Onsager's lower bound for Ts²⁹⁺

The tennessine ion Ts²⁹⁺ has 88 electrons and a fixed nucleus, with H = Σᵢ(−½∇ᵢ² − 117/rᵢ) + W (continuum, nonrelativistic, atomic units), where W sums 1/rᵢⱼ over 3828 pairs. Bound its lowest energy E by replacing W with a one-electron potential.

Bounds are rounded outwards (lower ones down, upper ones up). Gaps and percentages come from the printed numbers.

The Hartree–Fock determinant [Xe] 4f¹⁴ 5d¹⁰ 5f¹⁰ ⁵I gives E ≤ −45072. Its repulsion, 14157, is a spherical Hartree energy of 14766 less X = 609 for exchange and self-interaction. Dropping W leaves hydrogenic shells with 2, 8, 18, 32 and 28 electrons, so E ≥ −117²(2/2 + 8/8 + 18/18 + 32/32 + 28/50) ≥ −62422.

Smear each electron into a unit cloud ∝ exp(−|x − xᵢ|²/s²). By Newton's theorem two clouds repel by at most 1/rᵢⱼ, and the 88 clouds minus any screening charge σ have positive Coulomb energy, a square that we drop. If σ is a sum of Gaussians with charges q and radii a,

W ≥ Σᵢu(rᵢ) − D,  u(r) = Σq erf(r/√(a² + s²))/r − 1/(√(2π)s),  D = ΣΣqq′/√(π(a² + a′²)).

The electrons are now independent, so E is at least the sum of the 88 lowest levels of −½∇² − 117/r + u, less D. One Gaussian, with q = 72, a = 0.16 and s = 0.041, makes u = 72 erf(r/√0.027281)/r − 1/(0.041√(2π)) and D = 72²/(0.16√(2π)) ≤ 12925.73. Sturm counts bound the levels from below, per electron: 1s² −6363.68, 2s² −1246.64, 2p⁶ −1241.72, 3s² −356.40, 3p⁶ −347.82, 3d¹⁰ −329.45, 4s² −135.14, 4p⁶ −128.41, 4d¹⁰ −113.81, 4f¹⁴ −88.13, 5s² −77.02, 5p⁶ −73.95, 5d¹⁰ −67.72, 5f¹⁰ −58.15, so E ≥ −34034.28 − 12925.73 ≥ −46961.

Mean radii run from 0.013 to 0.56, so let each electron take, at each r, the allowed s that makes u largest. Each row refits the parameters (the first four rows start from the later ones), and its gap is measured from −45072.

Gaussians in σ | total charge | allowed widths | E ≥ | gap | gap/X | seconds
1 | 72 | 0.041 | −46961 | 1889 | 3.10 | 0.5
5 | 88.09 | 0.033 | −46261 | 1189 | 1.95 | 0.6
4 | 88.1 | 0.02, 0.066 | −45867 | 795 | 1.31 | 0.8
4 | 87.9 | 0.015, 0.037, 0.094 | −45765 | 693 | 1.14 | 0.8
1 | 70.3 | all | −46634 | 1562 | 2.56 | 0.4
2 | 83.3 | all | −45781 | 709 | 1.16 | 0.5
3 | 86.8 | all | −45678 | 606 | 0.995 | 1
4 | 87.7 | all | −45663 | 591 | 0.970 | 2
5 | 88 | all | −45662 | 590 | 0.969 | 2

Of the first row's gap, more Gaussians alone remove 37%, free widths alone 17%, and both 69%.

With the single width 0.033, (q, a) = (0.79, 0.031), (4.1, 0.042), (12.8, 0.071), (32.2, 0.17), (38.2, 0.43) gives D ≤ 14107.40 and, per electron, the lower bounds 1s² −6261.51, 2s² −1182.63, 2p⁶ −1167.84, 3s² −345.82, 3p⁶ −333.53, 3d¹⁰ −305.90, 4s² −124.74, 4p⁶ −118.03, 4d¹⁰ −104.04, 4f¹⁴ −83.34, 5s² −58.13, 5p⁶ −55.01, 5d¹⁰ −48.87, 5f¹⁰ −40.59, so E ≥ −32152.88 − 14107.40 ≥ −46261.

The last row's (q, a) = (1.5, 0.012), (5, 0.032), (12.4, 0.075), (30.9, 0.17), (38.2, 0.43) gives D ≤ 14577.51 (the unrounded sum of self-energies near 74.8, 312, 818, 2241, 1354 and cross terms near 248, 276, 307, 150, 858, 1008, 500, 2327, 1225, 2881). At a few radii, with one term for each Gaussian and the smeared electron's self-energy last, adding the terms as rounded:

r | best s | u(r) | screened charge 117 − ru
0.01 | 0.0093 | 97 + 164 + 184 + 205 + 100 − 43 = 707 | 109.9
0.03 | 0.015 | 49 + 128 + 174 + 202 + 100 − 27 = 626 | 98.2
0.1 | 0.033 | 15.0 + 49.9 + 113.5 + 181.0 + 98.2 − 12.1 = 445.5 | 72.5
0.3 | 0.081 | 5.0 + 16.7 + 41.3 + 100.5 + 85.0 − 4.9 = 243.6 | 43.9
1 | 0.34 | 1.50 + 5.00 + 12.40 + 30.89 + 37.82 − 1.17 = 86.44 | 30.6

Its lowest levels, beside those of the bare nucleus:

subshell | electrons | −117²/2n² | level ≥ | running sum
1s | 2 | −6845 | −6149.89 | −12299.78
2s | 2 | −1711 | −1150.95 | −14601.68
2p | 6 | −1711 | −1125.32 | −21353.60
3s | 2 | −761 | −338.06 | −22029.72
3p | 6 | −761 | −324.33 | −23975.70
3d | 10 | −761 | −298.01 | −26955.80
4s | 2 | −428 | −118.83 | −27193.46
4p | 6 | −428 | −111.84 | −27864.50
4d | 10 | −428 | −98.49 | −28849.40
4f | 14 | −428 | −79.54 | −29962.96
5s | 2 | −274 | −50.30 | −30063.56
5p | 6 | −274 | −47.04 | −30345.80
5d | 10 | −274 | −40.96 | −30755.40
5f | 10 | −274 | −32.85 | −31083.90

So E ≥ −31083.90 − 14577.51 ≥ −45662, and the gap of 590 is 1.3% of the upper bound's size and 4.2% of the repulsion. Deleting each Gaussian in turn, without refitting, costs 74, 382, 1101, 2871 and 1485.

Evaluating each step in the determinant splits the gap (uncertified):

source | first row | last row
smearing | 747 | 257
square: clouds about their spherical mean | 467 | 328
square: that mean minus σ | 597 | 1
the rest: orbital relaxation, mesh and rounding | 78 | 4

The hole energy, u minus the potential of σ, stands in for exchange. Per electron:

orbital | ⟨r⟩ | s there | exchange | hole energy | ratio
1s | 0.013 | 0.010 | −41.5 | −63.0 | 1.5
2s | 0.054 | 0.022 | −17.7 | −30.6 | 1.7
2p | 0.045 | 0.019 | −17.7 | −33.9 | 1.9
3s | 0.13 | 0.039 | −9.48 | −17.1 | 1.8
3p | 0.12 | 0.037 | −9.36 | −18.0 | 1.9
3d | 0.11 | 0.035 | −9.26 | −19.0 | 2.1
4s | 0.27 | 0.073 | −5.24 | −9.60 | 1.8
4p | 0.26 | 0.070 | −5.09 | −9.84 | 1.9
4d | 0.25 | 0.068 | −4.86 | −10.1 | 2.1
4f | 0.23 | 0.063 | −4.52 | −10.3 | 2.3
5s | 0.51 | 0.14 | −2.77 | −5.20 | 1.9
5p | 0.51 | 0.14 | −2.62 | −5.17 | 2.0
5d | 0.53 | 0.15 | −2.31 | −5.01 | 2.2
5f | 0.56 | 0.15 | −1.96 | −4.68 | 2.4

Summed over the determinant's electrons, hole energies overshoot exchange by 43, 123, 164, 171 and 74 in shells n = 1, 2, 3, 4 and 5. The gap is 19 times the 5f orbital's binding energy, 31.5, far too coarse for ionization energies.